Li₃⁸⁺ as an unsymmetric line: a lower bound from the local energy, built term by term

An electron moves around these fixed nuclei, with positions (x, y, z) in bohr:
  1: charge 3 at (0, 0, 0.13)
  2: charge 3 at (0, 0, 1.13)
  3: charge 3 at (0, 0, −1.27)
E is the ground-state energy. In atomic units, without the constant repulsion between the nuclei, H = −∇²/2 + V, where V is the sum over the nuclei of −(charge)/(distance from the nucleus). Write Δ for ∇².
A variational calculation with many Gaussians gives E ≈ −9.961 (computed). The task is to prove a lower bound without a basis set.

Terms that are alike share a coefficient, and are written as sums:
  Σ is over all the nuclei
  Σ_A is over nucleus 1
  Σ_B is over nucleus 2
  Σ_C is over nucleus 3
  Σ_K is over the pair (1, 2), 1.0 apart
  Σ_L is over the pair (1, 3), 1.4 apart
  Σ_M is over the pair (2, 3), 2.4 apart
  Σ_T is over the triple (1, 2, 3)
Inside a sum, a, b and d are the electron's distances from the first, second and third nucleus. So |∇a| = 1 and Δa = 2/a, and c = ∇a·∇b is the cosine of the angle between the directions to the two nuclei. Also r² = x² + y² + z².

The local energy of φ = exp(−S) is
  W = Hφ/φ = V + ΔS/2 − |∇S|²/2.
For any state ψ, integration by parts gives ⟨ψ|H − W|ψ⟩ = ∫|∇ψ − ψ∇φ/φ|²/2 ≥ 0, so E ≥ inf W (Barta's inequality). Here S must be finite inside the region. It may have cusps, but no kink across a surface, which would add a delta function to W. W is concave in the coefficients of S, so optimizing them is a convex problem with one constraint for each configuration, and only a few constraints are active. Adding a multiple of f to S changes W at the rate Δf/2 − ∇S·∇f. It can raise the best bound by at most its coefficient times the sum of these rates, weighted by the active constraints' Lagrange multipliers. Limits are for ε → 0⁺. Where W diverges, the constraint is that its leading coefficient is not negative, and the rates are those of that coefficient. The rates use the printed coefficients. Multipliers and optimized values are only computed. The multipliers add up to 1, apart from those where W diverges, and negligible ones are left out. “Proved” means that W ≥ the bound was verified for all configurations by interval arithmetic on boxes, with 1/r as a coordinate far away, and with each pole bounded through its coefficient. Proved bounds are rounded down, and the gaps and their percentages come from the bounds and E as printed.

Start with S = α Σ_A(a) + β Σ_B(a) + γ Σ_C(a), a product of orbitals on all the nuclei. W's poles at the nuclei must not be negative, so α ≥ 3, β ≥ 3 and γ ≥ 3. But far away all the ∇a are parallel, so |∇S|² tends to at least 81, and the best bound is only −81/2. S needs each cusp only near its own nucleus.

Each new term comes from a scan of simple ones, with additive constants sized from the variational calculation. Every candidate in turn is added, with all the coefficients roughly optimized, and one is picked by how close its bound comes to the computed E, with a penalty for a long formula. The other candidates shown are sampled afterwards, favouring those that gain, but leaving out any that beat it or nearly tie. Pairs of the candidates shown are tried too, though some may be skipped. A pair is kept only if it looks clearly better than those tried that include the term picked and have no tiny coefficient. The search also tries dropping a term that it added earlier, or changing any additive constant in it. These tries are reported only when they are adopted.

Round 1. About 210 candidates are tried for a term δf, including these:
  f = Σ_K((a − b)³), Δf = Σ_K(−6a²/b + 30a + 6b²/a − 30b − 12ac + 12bc).
  f = Σ_L(a/(a + b)), Δf = Σ_L(2/(a(a + b)) − 2(2 + c)/(a + b)² − 2a/(b(a + b)²) + 4a(1 + c)/(a + b)³).
  f = ln(1.5 Σ_A(exp(−2.5a)) + Σ_B(exp(−2.5a)) + Σ_C(exp(−2.5a))).
  f = Σ_M(a/(1 + b)), Δf = Σ_M(2/(a(1 + b)) − 2a/(b(1 + b)²) − 2c/(1 + b)² + 2a/(1 + b)³).
With all the coefficients optimized again:
  f | best δ | bound
  Σ_K((a − b)³) | no gain (meaning under about 1% of what is left to gain)
  Σ_L(a/(a + b)) | no gain
  ln(1.5 Σ_A(exp(−2.5a)) + Σ_B(exp(−2.5a)) + Σ_C(exp(−2.5a))) | −1.2 | −10.18
  Σ_M(a/(1 + b)) | −2.8 | −30.82
Keep ln(1.5 Σ_A(exp(−2.5a)) + Σ_B(exp(−2.5a)) + Σ_C(exp(−2.5a))), so that S = α Σ_A(a) + β Σ_B(a) + γ Σ_C(a) + δ ln(1.5 Σ_A(exp(−2.5a)) + Σ_B(exp(−2.5a)) + Σ_C(exp(−2.5a))).
With δ = −1.195, γ = 0.22, β = 0.42 and α = 0.23, E ≥ −10.2 is proved, which leaves a gap of 0.24 to the computed E.
At the optimum, the active constraints are:
  (1) (0.43, 0, 0.53), 0.59 from nucleus 1: multiplier 0.73
  (2) (0, 0, −0.02), 0.15 from nucleus 1: multiplier 0.2
  (3) (0, 0, 1.32), 0.19 from nucleus 2: multiplier 0.07

Round 2. About 200 candidates are tried for a term ηf, including these:
  f = Σ_B(ln(0.05 + a²)), Δf = Σ_B(6/(0.05 + a²) − 4a²/(0.05 + a²)²).
  f = ln(Σ_A(exp(−2.5a)) + Σ_B(exp(−2.5a)) + 2 Σ_C(exp(−2.5a))).
  f = ln(Σ_A(exp(−3a)) + Σ_B(exp(−3a)) + 2 Σ_C(exp(−3a))).
  f = Σ_K(ln(0.5 + ab)), Δf = Σ_K(2a/(b(0.5 + ab)) + 2b/(a(0.5 + ab)) + 2c/(0.5 + ab) − a²/(0.5 + ab)² − b²/(0.5 + ab)² − 2abc/(0.5 + ab)²).
  f = Σ_M(ln(a² + b²)), Δf = Σ_M(12/(a² + b²) − 4a²/(a² + b²)² − 4b²/(a² + b²)² − 8abc/(a² + b²)²).
  f = Σ_T(ln(a² + b² + d²)).
One more from the sample is left out, because its weighted sum of rates is unreliable.
With all the coefficients optimized again:
  f | rates at (1), (2), (3) | weighted sum | best η | bound
  Σ_B(ln(0.05 + a²)) | −0.20, −4.6, 8.1 | −0.50 | −0.059 | −10.173
  ln(Σ_A(exp(−2.5a)) + Σ_B(exp(−2.5a)) + 2 Σ_C(exp(−2.5a))) | 2.23, −6.67, −2.62 | 0.11 | 0.19 | −10.165
  ln(Σ_A(exp(−3a)) + Σ_B(exp(−3a)) + 2 Σ_C(exp(−3a))) | 3.04, −8.67, −3.57 | 0.24 | 0.26 | −10.132
  Σ_K(ln(0.5 + ab)) | −0.75, 5.1, 1.1 | 0.55 | 0.047 | −10.171
  Σ_M(ln(a² + b²)) | −0.27, 2.3, −2.6 | 0.081 | 0.11 | −10.181
  Σ_T(ln(a² + b² + d²)) | −0.38, 3.0, −3.1 | 0.11 | 0.064 | −10.182
Keep ln(Σ_A(exp(−3a)) + Σ_B(exp(−3a)) + 2 Σ_C(exp(−3a))), so that S = α Σ_A(a) + β Σ_B(a) + γ Σ_C(a) + δ ln(1.5 Σ_A(exp(−2.5a)) + Σ_B(exp(−2.5a)) + Σ_C(exp(−2.5a))) + η ln(Σ_A(exp(−3a)) + Σ_B(exp(−3a)) + 2 Σ_C(exp(−3a))).
With η = 0.3, δ = −1.583, γ = 0.2, β = 0.41 and α = 0.17, E ≥ −10.137 is proved, which leaves a gap of 0.18.
At the optimum, the active constraints are:
  (1) (0.41, 0, 0.76), 0.55 from nucleus 2: multiplier 0.74
  (2) (0, 0, −0.02), 0.15 from nucleus 1: multiplier 0.15
  (3) (0, 0, 1.33), 0.20 from nucleus 2: multiplier 0.1
  (4) (0.26, 0, −0.04), 0.31 from nucleus 1: multiplier 0.01

Round 3. About 190 candidates are tried for a term ζf, including these:
  f = ln(0.5 Σ_A(exp(−1.5a)) + Σ_B(exp(−1.5a)) + Σ_C(exp(−1.5a))).
  f = Σ_K(b/(1 + a)), Δf = Σ_K(2/(b(1 + a)) − 2b/(a(1 + a)²) − 2c/(1 + a)² + 2b/(1 + a)³).
  f = Σ_K(b/(0.1 + a)), Δf = Σ_K(2/(b(0.1 + a)) − 2b/(a(0.1 + a)²) − 2c/(0.1 + a)² + 2b/(0.1 + a)³).
  f = Σ_L((a − b)²), Δf = Σ_L(12 − 4a/b − 4b/a − 4c).
  f = ln(0.7 Σ_A(exp(−1.5a)) + Σ_B(exp(−1.5a)) + Σ_C(exp(−1.5a))).
With all the coefficients optimized again:
  f | rates at (1), (2), (3), (4) | weighted sum | best ζ | bound
  ln(0.5 Σ_A(exp(−1.5a)) + Σ_B(exp(−1.5a)) + Σ_C(exp(−1.5a))) | 0.44, −2.5, −0.97, 0.58 | −0.14 | −0.094 | −10.123
  Σ_K(b/(1 + a)) | 0.39, −5.0, 0.46, −1.1 | −0.43 | −0.20 | −10.096
  Σ_K(b/(0.1 + a)) | 1.7, −15, 0.75, 9.3 | −0.82 | no gain
  Σ_L((a − b)²) | −0.064, 5.4, −1.3, 6.6 | 0.70 | 0.015 | −10.123
  ln(0.7 Σ_A(exp(−1.5a)) + Σ_B(exp(−1.5a)) + Σ_C(exp(−1.5a))) | 0.54, −2.9, −0.76, 0.51 | −0.11 | −0.12 | −10.123
Keep Σ_K(b/(1 + a)), so that S = α Σ_A(a) + β Σ_B(a) + γ Σ_C(a) + δ ln(1.5 Σ_A(exp(−2.5a)) + Σ_B(exp(−2.5a)) + Σ_C(exp(−2.5a))) + η ln(Σ_A(exp(−3a)) + Σ_B(exp(−3a)) + 2 Σ_C(exp(−3a))) + ζ Σ_K(b/(1 + a)).
With ζ = −0.2, η = 0.4, δ = −1.666, γ = 0.29, β = 0.64 and α = 0.06, E ≥ −10.101 is proved, which leaves a gap of 0.14.
At the optimum, the active constraints are:
  (1) (0.285, 0, 0.116), 0.29 from nucleus 1: multiplier 0.56
  (2) (0.34, 0, 0.86), 0.43 from nucleus 2: multiplier 0.32
  (3) (0, 0, 1.36), 0.23 from nucleus 2: multiplier 0.1
  (4) (0.36, 0, −0.48), 0.71 from nucleus 1: multiplier 0.02

Round 4. About 180 candidates are tried for a term κf, including these:
  f = Σ_M((a − b)²/(a + b)²), Δf = Σ_M(4(a − b)/(a(a + b)²) − 4(a − b)/(b(a + b)²) + 4(1 − c)/(a + b)² − 4(a − b)²/(a(a + b)³) − 4(a − b)²/(b(a + b)³) + 12(1 + c)(a − b)²/(a + b)⁴).
  f = Σ_L((a − b)²/(a + b)²), Δf = Σ_L(4(a − b)/(a(a + b)²) − 4(a − b)/(b(a + b)²) + 4(1 − c)/(a + b)² − 4(a − b)²/(a(a + b)³) − 4(a − b)²/(b(a + b)³) + 12(1 + c)(a − b)²/(a + b)⁴).
  f = Σ_K(1/(a + b)), Δf = Σ_K(−2/(a(a + b)²) − 2/(b(a + b)²) + 4(1 + c)/(a + b)³).
  f = 1/Σ(a), for which, with m for the sum, ∇m = Σ((1)∇a), Δm = Σ(2/a) and Δf = 2|∇m|²/m³ − Δm/m².
  f = Σ_T(abd/(a + b + d)²).
With all the coefficients optimized again:
  f | rates at (1), (2), (3), (4) | weighted sum | best κ | bound
  Σ_M((a − b)²/(a + b)²) | 0.73, 0.18, 0.19, −0.40 | 0.48 | 0.10 | −10.055
  Σ_L((a − b)²/(a + b)²) | 1.3, 0.22, 0.47, 1.7 | 0.88 | 0.020 | −10.084
  Σ_K(1/(a + b)) | 1.1, 0.37, 2.5, 0.80 | 1.0 | 0.044 | −10.066
  1/Σ(a) | 0.025, 0.034, 0.50, 0.12 | 0.077 | 0.55 | −10.072
  Σ_T(abd/(a + b + d)²) | −0.083, −0.049, 0.0088, −0.11 | −0.063 | −0.35 | −10.082
Keep Σ_M((a − b)²/(a + b)²), so that S = α Σ_A(a) + β Σ_B(a) + γ Σ_C(a) + δ ln(1.5 Σ_A(exp(−2.5a)) + Σ_B(exp(−2.5a)) + Σ_C(exp(−2.5a))) + η ln(Σ_A(exp(−3a)) + Σ_B(exp(−3a)) + 2 Σ_C(exp(−3a))) + ζ Σ_K(b/(1 + a)) + κ Σ_M((a − b)²/(a + b)²).
With κ = 0.1, ζ = −0.2, η = 0.31, δ = −1.57, γ = 0.345, β = 0.7 and α = 0.02, E ≥ −10.061 is proved, which leaves a gap of 0.10.
At the optimum, the active constraints are:
  (1) (0.41, 0, 0.79), 0.53 from nucleus 2: multiplier 0.74
  (2) (0.4, 0, 0.14), 0.40 from nucleus 1: multiplier 0.16
  (3) (0.09, 0, 0.16), 0.095 from nucleus 1: multiplier 0.06
  (4) (0, 0, −1.52), 0.25 from nucleus 3: multiplier 0.04
  (5) (ε, 0, −1.27), on nucleus 3: εW → γ − 2.39δ − 2.98η − 1.67κ − 3 (to three digits), multiplier 0.26

Round 5. About 180 candidates are tried for a term νf, including these:
  f = 1/Σ(1/(1 + a)), for which, with m for the sum, ∇m = Σ((−1/(1 + a)²)∇a), Δm = Σ(2/(1 + a)³ − 2/(a(1 + a)²)) and Δf = 2|∇m|²/m³ − Δm/m².
  f = Σ_K((a − b)²), Δf = Σ_K(12 − 4a/b − 4b/a − 4c).
  f = Σ_M((a − b)³), Δf = Σ_M(−6a²/b + 30a + 6b²/a − 30b − 12ac + 12bc).
  f = Σ_L(ln(a² + b²)), Δf = Σ_L(12/(a² + b²) − 4a²/(a² + b²)² − 4b²/(a² + b²)² − 8abc/(a² + b²)²).
  f = Σ_L(b/(1 + a)), Δf = Σ_L(2/(b(1 + a)) − 2b/(a(1 + a)²) − 2c/(1 + a)² + 2b/(1 + a)³).
With all the coefficients optimized again:
  f | rates at (1), (2), (3), (4), (5) | weighted sum | best ν | bound
  1/Σ(1/(1 + a)) | −0.145, −0.281, 1.83, −0.382, 0.342 | 0.031 | 0.82 | −10.043
  Σ_K((a − b)²) | 2.0, 1.5, −8.5, −0.46, 0 | 1.2 | 0.015 | −10.043
  Σ_M((a − b)³) | −9.6, −4.6, −4.5, −63, −17 | −15 | −0.0014 | −10.045
  Σ_L(ln(a² + b²)) | −0.63, −0.22, 0.49, −4.2, 0 | −0.64 | −0.037 | −10.039
  Σ_L(b/(1 + a)) | 0.081, 0.95, −8.4, 0.0036, 0.42 | −0.18 | −0.016 | −10.054
Keep Σ_L(ln(a² + b²)), so that S = α Σ_A(a) + β Σ_B(a) + γ Σ_C(a) + δ ln(1.5 Σ_A(exp(−2.5a)) + Σ_B(exp(−2.5a)) + Σ_C(exp(−2.5a))) + η ln(Σ_A(exp(−3a)) + Σ_B(exp(−3a)) + 2 Σ_C(exp(−3a))) + ζ Σ_K(b/(1 + a)) + κ Σ_M((a − b)²/(a + b)²) + ν Σ_L(ln(a² + b²)).
With ν = −0.04, κ = 0.16, ζ = −0.2, η = 0.27, δ = −1.536, γ = 0.407, β = 0.738 and α = −0.014, E ≥ −10.041 is proved, which leaves a gap of 0.080.

In all, S = −0.014 Σ_A(a) + 0.738 Σ_B(a) + 0.407 Σ_C(a) − 1.536 ln(1.5 Σ_A(exp(−2.5a)) + Σ_B(exp(−2.5a)) + Σ_C(exp(−2.5a))) + 0.27 ln(Σ_A(exp(−3a)) + Σ_B(exp(−3a)) + 2 Σ_C(exp(−3a))) − 0.2 Σ_K(b/(1 + a)) + 0.16 Σ_M((a − b)²/(a + b)²) − 0.04 Σ_L(ln(a² + b²))
gives E ≥ −10.041. The gap is 0.80% of the binding energy, −E.